Li₃He¹⁰⁺ as a butterfly: a lower bound from the local energy, built term by term

An electron moves around these fixed nuclei, with positions (x, y, z) in bohr:
  1: charge 2 at (0, 0.364, −0.164)
  2: charge 3 at (0, −0.236, −0.164)
  3: charge 3 at (0.45, 0.064, 0.106)
  4: charge 3 at (−0.45, 0.064, 0.106)
E is the ground-state energy. In atomic units, without the constant repulsion between the nuclei, H = −∇²/2 + V, where V is the sum over the nuclei of −(charge)/(distance from the nucleus). Write Δ for ∇².
A variational calculation with many Gaussians gives E ≈ −19.23 (computed). The task is to prove a lower bound without a basis set.

Terms that are alike share a coefficient, and are written as sums:
  Σ_A is over nucleus 1
  Σ_B is over nucleus 2
  Σ_C is over nuclei 3 and 4
  Σ_K is over the pair (1, 2), 0.60 apart
  Σ_M is over the pairs (2, 3) and (2, 4), 0.60 apart
  Σ_T is over the triples (1, 2, 3) and (1, 2, 4)
Inside a sum, a, b and d are the electron's distances from the first, second and third nucleus. So |∇a| = 1 and Δa = 2/a, and c = ∇a·∇b is the cosine of the angle between the directions to the two nuclei. Also r² = x² + y² + z².

The local energy of φ = exp(−S) is
  W = Hφ/φ = V + ΔS/2 − |∇S|²/2.
For any state ψ, integration by parts gives ⟨ψ|H − W|ψ⟩ = ∫|∇ψ − ψ∇φ/φ|²/2 ≥ 0, so E ≥ inf W (Barta's inequality). Here S must be finite inside the region. It may have cusps, but no kink across a surface, which would add a delta function to W. W is concave in the coefficients of S, so optimizing them is a convex problem with one constraint for each configuration, and only a few constraints are active. Adding a multiple of f to S changes W at the rate Δf/2 − ∇S·∇f. It can raise the best bound by at most its coefficient times the sum of these rates, weighted by the active constraints' Lagrange multipliers. Limits are for ε → 0⁺. Where W diverges, the constraint is that its leading coefficient is not negative, and the rates are those of that coefficient. The rates use the printed coefficients. Multipliers and optimized values are only computed. The multipliers add up to 1, apart from those where W diverges, and negligible ones are left out. “Proved” means that W ≥ the bound was verified for all configurations by interval arithmetic on boxes, with 1/r as a coordinate far away, and with each pole bounded through its coefficient. Proved bounds are rounded down, and the gaps and their percentages come from the bounds and E as printed.

Start with S = α Σ_A(a) + β Σ_B(a) + γ Σ_C(a), a product of orbitals on all the nuclei. W's poles at the nuclei must not be negative, so α ≥ 2, β ≥ 3 and γ ≥ 3. But far away all the ∇a are parallel, so |∇S|² tends to at least 121, and the best bound is only −121/2. S needs each cusp only near its own nucleus.

Each new term comes from a scan of simple ones, with additive constants sized from the variational calculation. Every candidate in turn is added, with all the coefficients roughly optimized, and one is picked by how close its bound comes to the computed E, with a penalty for a long formula. The other candidates shown are sampled afterwards, favouring those that gain, but leaving out any that beat it or nearly tie. Pairs of the candidates shown are tried too, though some may be skipped. A pair is kept only if it looks clearly better than those tried that include the term picked and have no tiny coefficient. The search also tries dropping a term that it added earlier, or changing any additive constant in it. These tries are reported only when they are adopted.

Round 1. About 320 candidates are tried for a term δf, including these:
  f = ln(0.7 Σ_A(exp(−2.5a)) + Σ_B(exp(−2.5a)) + Σ_C(exp(−2.5a))).
  f = Σ_K((a − b)²), Δf = Σ_K(12 − 4a/b − 4b/a − 4c).
  f = Σ_K(a/(a + b)), Δf = Σ_K(2/(a(a + b)) − 2(2 + c)/(a + b)² − 2a/(b(a + b)²) + 4a(1 + c)/(a + b)³).
  f = Σ_K(1/(a + b)), Δf = Σ_K(−2/(a(a + b)²) − 2/(b(a + b)²) + 4(1 + c)/(a + b)³).
  f = ln(30 Σ_A(exp(−2.5a)) + Σ_B(exp(−2.5a)) + Σ_C(exp(−2.5a))).
With all the coefficients optimized again:
  f | best δ | bound
  ln(0.7 Σ_A(exp(−2.5a)) + Σ_B(exp(−2.5a)) + Σ_C(exp(−2.5a))) | −1.7 | −19.9
  Σ_K((a − b)²) | −1.8 | −30.3
  Σ_K(a/(a + b)) | no gain (meaning under about 1% of what is left to gain)
  Σ_K(1/(a + b)) | −0.36 | −44.3
  ln(30 Σ_A(exp(−2.5a)) + Σ_B(exp(−2.5a)) + Σ_C(exp(−2.5a))) | −11 | −25.1
Keep ln(0.7 Σ_A(exp(−2.5a)) + Σ_B(exp(−2.5a)) + Σ_C(exp(−2.5a))), so that S = α Σ_A(a) + β Σ_B(a) + γ Σ_C(a) + δ ln(0.7 Σ_A(exp(−2.5a)) + Σ_B(exp(−2.5a)) + Σ_C(exp(−2.5a))).
With δ = −1.73, γ = 0.18, β = 0.53 and α = 0.07, E ≥ −19.95 is proved, which leaves a gap of 0.72 to the computed E.
At the optimum, the active constraints are:
  (1) (0, −0.25, −0.37), 0.21 from nucleus 2: multiplier 0.44
  (2) (0, 0.11, 0.12), 0.38 from nucleus 1: multiplier 0.44
  (3) (0.54, 0.12, 0.15), 0.11 from nucleus 3: multiplier 0.12

Round 2. About 280 candidates are tried for a term ηf, including these:
  f = √(0.5 + r²), Δf = 3/√(0.5 + r²) − r²/((0.5 + r²)√(0.5 + r²)).
  f = ln(Σ_A(exp(−1.5a)) + Σ_B(exp(−1.5a)) + 30 Σ_C(exp(−1.5a))).
  f = ln(0.5 + r²), Δf = 6/(0.5 + r²) − 4r²/(0.5 + r²)².
  f = Σ_K(a/(0.3 + b)), Δf = Σ_K(2/(a(0.3 + b)) − 2a/(b(0.3 + b)²) − 2c/(0.3 + b)² + 2a/(0.3 + b)³).
  f = Σ_K(a/(0.1 + b)), Δf = Σ_K(2/(a(0.1 + b)) − 2a/(b(0.1 + b)²) − 2c/(0.1 + b)² + 2a/(0.1 + b)³).
  f = y²/(0.5 + r²)², Δf = 2/(0.5 + r²)² − 28y²/(0.5 + r²)³ + 24r²y²/(0.5 + r²)⁴.
With all the coefficients optimized again:
  f | rates at (1), (2), (3) | weighted sum | best η | bound
  √(0.5 + r²) | −0.72, 1.6, −1.6 | 0.20 | 1.8 | −19.67
  ln(Σ_A(exp(−1.5a)) + Σ_B(exp(−1.5a)) + 30 Σ_C(exp(−1.5a))) | 3.4, −1.9, −3.1 | 0.29 | 0.30 | −19.89
  ln(0.5 + r²) | −2.1, 4.3, −4.1 | 0.48 | 0.53 | −19.77
  Σ_K(a/(0.3 + b)) | −0.23, 3.2, 0.23 | 1.3 | 0.016 | −19.92
  Σ_K(a/(0.1 + b)) | 11, 5.3, 1.2 | 7.3 | 0.0039 | −19.91
  y²/(0.5 + r²)² | −0.022, 1.9, 0.85 | 0.93 | no gain
Keep √(0.5 + r²), so that S = α Σ_A(a) + β Σ_B(a) + γ Σ_C(a) + δ ln(0.7 Σ_A(exp(−2.5a)) + Σ_B(exp(−2.5a)) + Σ_C(exp(−2.5a))) + η√(0.5 + r²).
With η = 1.8, δ = −2, γ = −0.36, β = −0.07 and α = −0.1, E ≥ −19.69 is proved, which leaves a gap of 0.46.
At the optimum, the active constraints are:
  (1) (0, −0.02, −0.03), 0.25 from nucleus 2: multiplier 0.45
  (2) (0.571, 0.134, 0.12), 0.14 from nucleus 3: multiplier 0.24
  (3) (0.01, −0.26, −0.43), 0.27 from nucleus 2: multiplier 0.23
  (4) (0, 0.91, −0.16), 0.55 from nucleus 1: multiplier 0.08

Round 3. About 280 candidates are tried for a term ζf, including these:
  f = z/(0.05 + r²)², Δf = 24r²z/(0.05 + r²)⁴ − 20z/(0.05 + r²)³.
  f = Σ_C(ln(0.1 + a²)), Δf = Σ_C(6/(0.1 + a²) − 4a²/(0.1 + a²)²).
  f = ln(Σ_A(exp(−6a)) + 0.2 Σ_B(exp(−6a)) + Σ_C(exp(−6a))).
  f = ln(Σ_A(exp(−4a)) + Σ_B(exp(−4a)) + 2 Σ_C(exp(−4a))).
  f = Σ_T(abd/(a + b + d)²).
With all the coefficients optimized again:
  f | rates at (1), (2), (3), (4) | weighted sum | best ζ | bound
  z/(0.05 + r²)² | 1900, 16, −96, −3.8 | 840 | no gain
  Σ_C(ln(0.1 + a²)) | 12, 3.2, −13, −15 | 2.0 | 0.0066 | −19.66
  ln(Σ_A(exp(−6a)) + 0.2 Σ_B(exp(−6a)) + Σ_C(exp(−6a))) | 0.87, −11, 13, 22 | 2.5 | 0.066 | −19.54
  ln(Σ_A(exp(−4a)) + Σ_B(exp(−4a)) + 2 Σ_C(exp(−4a))) | −2.7, −5.7, 7.4, 15 | 0.32 | 0.22 | −19.60
  Σ_T(abd/(a + b + d)²) | −0.073, −0.21, −0.52, −0.98 | −0.28 | −0.38 | −19.58
Keep ln(Σ_A(exp(−6a)) + 0.2 Σ_B(exp(−6a)) + Σ_C(exp(−6a))), so that S = α Σ_A(a) + β Σ_B(a) + γ Σ_C(a) + δ ln(0.7 Σ_A(exp(−2.5a)) + Σ_B(exp(−2.5a)) + Σ_C(exp(−2.5a))) + η√(0.5 + r²) + ζ ln(Σ_A(exp(−6a)) + 0.2 Σ_B(exp(−6a)) + Σ_C(exp(−6a))).
With ζ = 0.07, η = 1.7, δ = −2.28, γ = −0.416, β = −0.2 and α = −0.1, E ≥ −19.56 is proved, which leaves a gap of 0.33.
At the optimum, the active constraints are:
  (1) (0, 0.05, −0.03), 0.32 from nucleus 2: multiplier 0.37
  (2) (0, 0.28, −0.66), 0.50 from nucleus 1: multiplier 0.2
  (3) (0.567, 0.115, 0.091), 0.13 from nucleus 3: multiplier 0.17
  (4) (0, −0.38, −0.28), 0.18 from nucleus 2: multiplier 0.16
  (5) (0.24, −0.03, 0.02), 0.25 from nucleus 3: multiplier 0.1

Round 4. About 270 candidates are tried for a term κf, including these:
  f = ln(Σ_A(exp(−3a)) + Σ_B(exp(−3a)) + 0.03 Σ_C(exp(−3a))).
  f = y²/√(0.05 + r²), Δf = −7y²/((0.05 + r²)√(0.05 + r²)) + 3r²y²/((0.05 + r²)²√(0.05 + r²)) + 2/√(0.05 + r²).
  f = Σ_C(ln(0.05 + a²)), Δf = Σ_C(6/(0.05 + a²) − 4a²/(0.05 + a²)²).
  f = Σ_T(ln(a² + b² + d²)).
  f = Σ_T(abd/(a + b + d)²).
  f = Σ_K(b/(1 + a)), Δf = Σ_K(2/(b(1 + a)) − 2b/(a(1 + a)²) − 2c/(1 + a)² + 2b/(1 + a)³).
With all the coefficients optimized again:
  f | rates at (1), (2), (3), (4), (5) | weighted sum | best κ | bound
  ln(Σ_A(exp(−3a)) + Σ_B(exp(−3a)) + 0.03 Σ_C(exp(−3a))) | −4.6, 8.4, 7.4, 0.28, −3.2 | 0.96 | 0.029 | −19.53
  y²/√(0.05 + r²) | 3.3, 0.44, 1.1, −3.8, 2.9 | 1.2 | no gain
  Σ_C(ln(0.05 + a²)) | 11, −15, 11, −15, 20 | 2.5 | 0.0058 | −19.53
  Σ_T(ln(a² + b² + d²)) | 36, −17, −16, −16, 19 | 6.5 | 0.021 | −19.47
  Σ_T(abd/(a + b + d)²) | −0.18, −0.74, −0.059, −0.17, 0.074 | −0.24 | −0.40 | −19.48
  Σ_K(b/(1 + a)) | 1.6, −1.2, −1.4, 0.24, 1.4 | 0.29 | 0.31 | −19.50
Keep Σ_T(ln(a² + b² + d²)), so that S = α Σ_A(a) + β Σ_B(a) + γ Σ_C(a) + δ ln(0.7 Σ_A(exp(−2.5a)) + Σ_B(exp(−2.5a)) + Σ_C(exp(−2.5a))) + η√(0.5 + r²) + ζ ln(Σ_A(exp(−6a)) + 0.2 Σ_B(exp(−6a)) + Σ_C(exp(−6a))) + κ Σ_T(ln(a² + b² + d²)).
With κ = 0.02, ζ = 0.046, η = 2, δ = −2.25, γ = −0.526, β = −0.307 and α = −0.23, E ≥ −19.49 is proved, which leaves a gap of 0.26.
At the optimum, the active constraints are:
  (1) (0, 0.09, −0.52), 0.45 from nucleus 1: multiplier 0.51
  (2) (0, −0.09, 0.02), 0.23 from nucleus 2: multiplier 0.21
  (3) (0.2, −0.05, 0.03), 0.29 from nucleus 3: multiplier 0.14
  (4) (0.49, 0.13, 0.09), 0.079 from nucleus 3: multiplier 0.11
  (5) (0, −0.27, −0.28), 0.12 from nucleus 2: multiplier 0.03

Round 5. About 260 candidates are tried for a term νf, including these:
  f = Σ_M(ab/(a + b)), Δf = Σ_M(2a/(b(a + b)) + 2b/(a(a + b)) + 2c/(a + b) − 2a(2 + c)/(a + b)² − 2b(2 + c)/(a + b)² + 4ab(1 + c)/(a + b)³).
  f = Σ_C(√(0.5 + a²)), Δf = Σ_C(3/√(0.5 + a²) − a²/((0.5 + a²)√(0.5 + a²))).
  f = Σ_A(a²/(0.3 + a)), Δf = Σ_A(6/(0.3 + a) − 6a/(0.3 + a)² + 2a²/(0.3 + a)³).
  f = y/(0.5 + r²)², Δf = 24r²y/(0.5 + r²)⁴ − 20y/(0.5 + r²)³.
  f = ln(Σ_A(exp(−4a)) + Σ_B(exp(−4a)) + 0.03 Σ_C(exp(−4a))).
  f = y²/(0.5 + r²)².
  f = Σ_M(ab/(1 + a + b)), Δf = Σ_M(2a/(b(1 + a + b)) + 2b/(a(1 + a + b)) + 2c/(1 + a + b) − 2a(2 + c)/(1 + a + b)² − 2b(2 + c)/(1 + a + b)² + 4ab(1 + c)/(1 + a + b)³).
With all the coefficients optimized again:
  f | rates at (1), (2), (3), (4), (5) | weighted sum | best ν | bound
  Σ_M(ab/(a + b)) | −2.13, 1.28, 0.910, 4.58, 4.20 | −0.060 | no gain
  Σ_C(√(0.5 + a²)) | −2.7, 3.4, 2.9, −0.17, −2.0 | −0.34 | −0.063 | −19.456
  Σ_A(a²/(0.3 + a)) | −0.34, 1.4, 1.0, 0.14, −1.1 | 0.24 | 0.47 | −19.395
  y/(0.5 + r²)² | −0.54, 6.8, 4.0, −4.2, 5.7 | 1.4 | 0.0067 | −19.464
  ln(Σ_A(exp(−4a)) + Σ_B(exp(−4a)) + 0.03 Σ_C(exp(−4a))) | 7.5, −6.2, −3.5, 2.3, −13 | 1.9 | 0.0085 | −19.457
  y²/(0.5 + r²)² | 1.4, 3.0, 3.1, 0.38, −1.6 | 1.8 | 0.0089 | −19.458
  Σ_M(ab/(1 + a + b)) | −1.44, 1.28, 1.11, 2.02, 2.66 | −0.0082 | no gain
Keep Σ_A(a²/(0.3 + a)), so that S = α Σ_A(a) + β Σ_B(a) + γ Σ_C(a) + δ ln(0.7 Σ_A(exp(−2.5a)) + Σ_B(exp(−2.5a)) + Σ_C(exp(−2.5a))) + η√(0.5 + r²) + ζ ln(Σ_A(exp(−6a)) + 0.2 Σ_B(exp(−6a)) + Σ_C(exp(−6a))) + κ Σ_T(ln(a² + b² + d²)) + ν Σ_A(a²/(0.3 + a)).
With ν = 0.47, κ = 0.027, ζ = 0.044, η = 2, δ = −2.26, γ = −0.553, β = −0.32 and α = −0.649, E ≥ −19.4 is proved, which leaves a gap of 0.17.

In all, S = −0.649 Σ_A(a) − 0.32 Σ_B(a) − 0.553 Σ_C(a) − 2.26 ln(0.7 Σ_A(exp(−2.5a)) + Σ_B(exp(−2.5a)) + Σ_C(exp(−2.5a))) + 2√(0.5 + r²) + 0.044 ln(Σ_A(exp(−6a)) + 0.2 Σ_B(exp(−6a)) + Σ_C(exp(−6a))) + 0.027 Σ_T(ln(a² + b² + d²)) + 0.47 Σ_A(a²/(0.3 + a))
gives E ≥ −19.4. The gap is 0.88% of the binding energy, −E.